Randomly cut springs in a harmonic diamond chain: the zero-point energy

Atoms of mass 1 (A) and 2 (B) on the infinite diamond chain (each hub A is linked to the next through two B sites, which share a rung) have one displacement x each. An A site (1/3 of all) has 4 side bonds, and a B site has 2 side bonds and 1 rung bond. A bond costs ½K(x_i − x_j)², with K = 4 (side) and 1 (rung), and each site has a tether 4x². Independently, with probability 1/2, each side bond is removed.
Bound the quantum ground-state energy per atom, e, with ħ = 1.

Bounds and ranges, including those in percent, are rounded outwards (lower ends down, upper ends up). Gaps and other percentages come from the printed bounds.

Let ξ = 1 or 0 be the factor on a side bond's stiffness, so that ξ_k = ⟨ξᵏ⟩ = 1/2 for every k ≥ 1. With D the force-constant matrix in mass-weighted coordinates, e = ½ tr √D per atom. This is 1.760734 to 1.760735 if every ξ = 1, and 1.177415 to 1.177416 if every ξ = 0. It is jointly concave in the ξ's and, as a trace norm, jointly convex in their square roots. By Jensen's inequality, the uniform crystal with ξ = 1/2 gives e ≤ 1.505, and that with ξ = 1/4 = ⟨√ξ⟩² gives e ≥ 1.354. Raising one ξ lowers D^(−1/2), and with it the slope of e in any other, so e is also concave in the probability. Two pure domains thus give e ≥ 1/2 × 1.760734 + 1/2 × 1.177415 ≥ 1.469.

At most μ₀ = 1 mode per atom can have ω > 0. The moments μ_k = tr Dᵏ per atom are sums over closed walks on the springs. Staying on one has the weight K(1/m_i + 1/m_j), and stepping to another at the same atom ±K/m (a tether is a spring with one end fixed). Using one side bond j times brings a factor ξ_j:
μ₁ = 17/3 + 8ξ₁ = 29/3
μ₂ = 35 + (328/3)ξ₁ + 48ξ₂ + (208/3)ξ₁² = 131
μ₃ = 701/3 + 1188ξ₁ + 984ξ₂ + 1592ξ₁² + 288ξ₃ + 1248ξ₁ξ₂ + 512ξ₁³ = 6713/3
μ₄ = 1659 + (35792/3)ξ₁ + (41960/3)ξ₂ + 24872ξ₁² + 7872ξ₃ + (110528/3)ξ₁ξ₂ + 16128ξ₁³ + 1728ξ₄ + 9984ξ₁ξ₃ + (18112/3)ξ₂² + 17408ξ₁²ξ₂ + (6656/3)ξ₁⁴ = 129547/3

Now 2e sums ω over the modes, and μ_k sums ω²ᵏ. By Hölder's inequality, e ≤ ½√(μ₀μ₁) ≤ 1.5546 and e ≥ ½√(μ₁³/μ₂) ≥ 1.3129. Polynomials that are nonnegative for ω ≥ 0 and have no odd power beyond ω, summed over the modes, do better:
(ω − 3)²(ω − 4)²(ω² + 14ω + 61) = ω⁶ − 62ω⁴ + 2245ω² − 8232ω + 8784 ≥ 0, so 16464e ≤ 8784μ₀ + 2245μ₁ − 62μ₂ + μ₃, or e ≤ 1.4943.
ω(ω − 3)²(ω − 5)²(79ω³ + 1264ω² + 7201ω + 15360) = 79ω⁸ − 5597ω⁶ + 145549ω⁴ − 2066175ω² + 3456000ω ≥ 0, so 6912000e ≥ 2066175μ₁ − 145549μ₂ + 5597μ₃ − 79μ₄, or e ≥ 1.4494.

Such polynomials with n double roots need the moments up to μ_2n, and the best roots are Gauss nodes. The moments are exact, from an expansion in the fluctuations of ξ with the listed number of terms.
n | μ_2n/μ_(2n−1) | terms | e ≥ | e ≤ | gap/upper bound | seconds from n − 1 to n
2 | 19.3 | 112 | 1.4639 | 1.4899 | 1.7% | 0.002
3 | 21.4 | 476 | 1.4828 | 1.4871 | 0.29% | 0.004
4 | 22.5 | 1818 | 1.48581 | 1.48664 | 0.056% | 0.006
5 | 23.3 | 6394 | 1.486476 | 1.486581 | 0.0071% | 0.02
6 | 23.9 | 21550 | 1.486561 | 1.486576 | 0.0010% | 0.08
7 | 24.4 | 71062 | 1.486571 | 1.486576 | 0.00034% | 0.3
In all, 1.486571 ≤ e ≤ 1.486576.

The random mixture lies 1.190% to 1.192% above two pure domains. At other probabilities, with n = 9:
probability | μ₁ | μ₂ | e ≥ | e ≤ | excess over domains
0.1 | 193/15 | 232.76 | 1.708385 | 1.708386 | 0.351% to 0.352%
0.25 | 35/3 | 192 | 1.627610 | 1.627611 | 0.786% to 0.787%
0.75 | 23/3 | 236/3 | 1.336811 | 1.336812 | 1.025% to 1.026%
0.9 | 97/15 | 3857/75 | 1.242391 | 1.242392 | 0.537% to 0.538%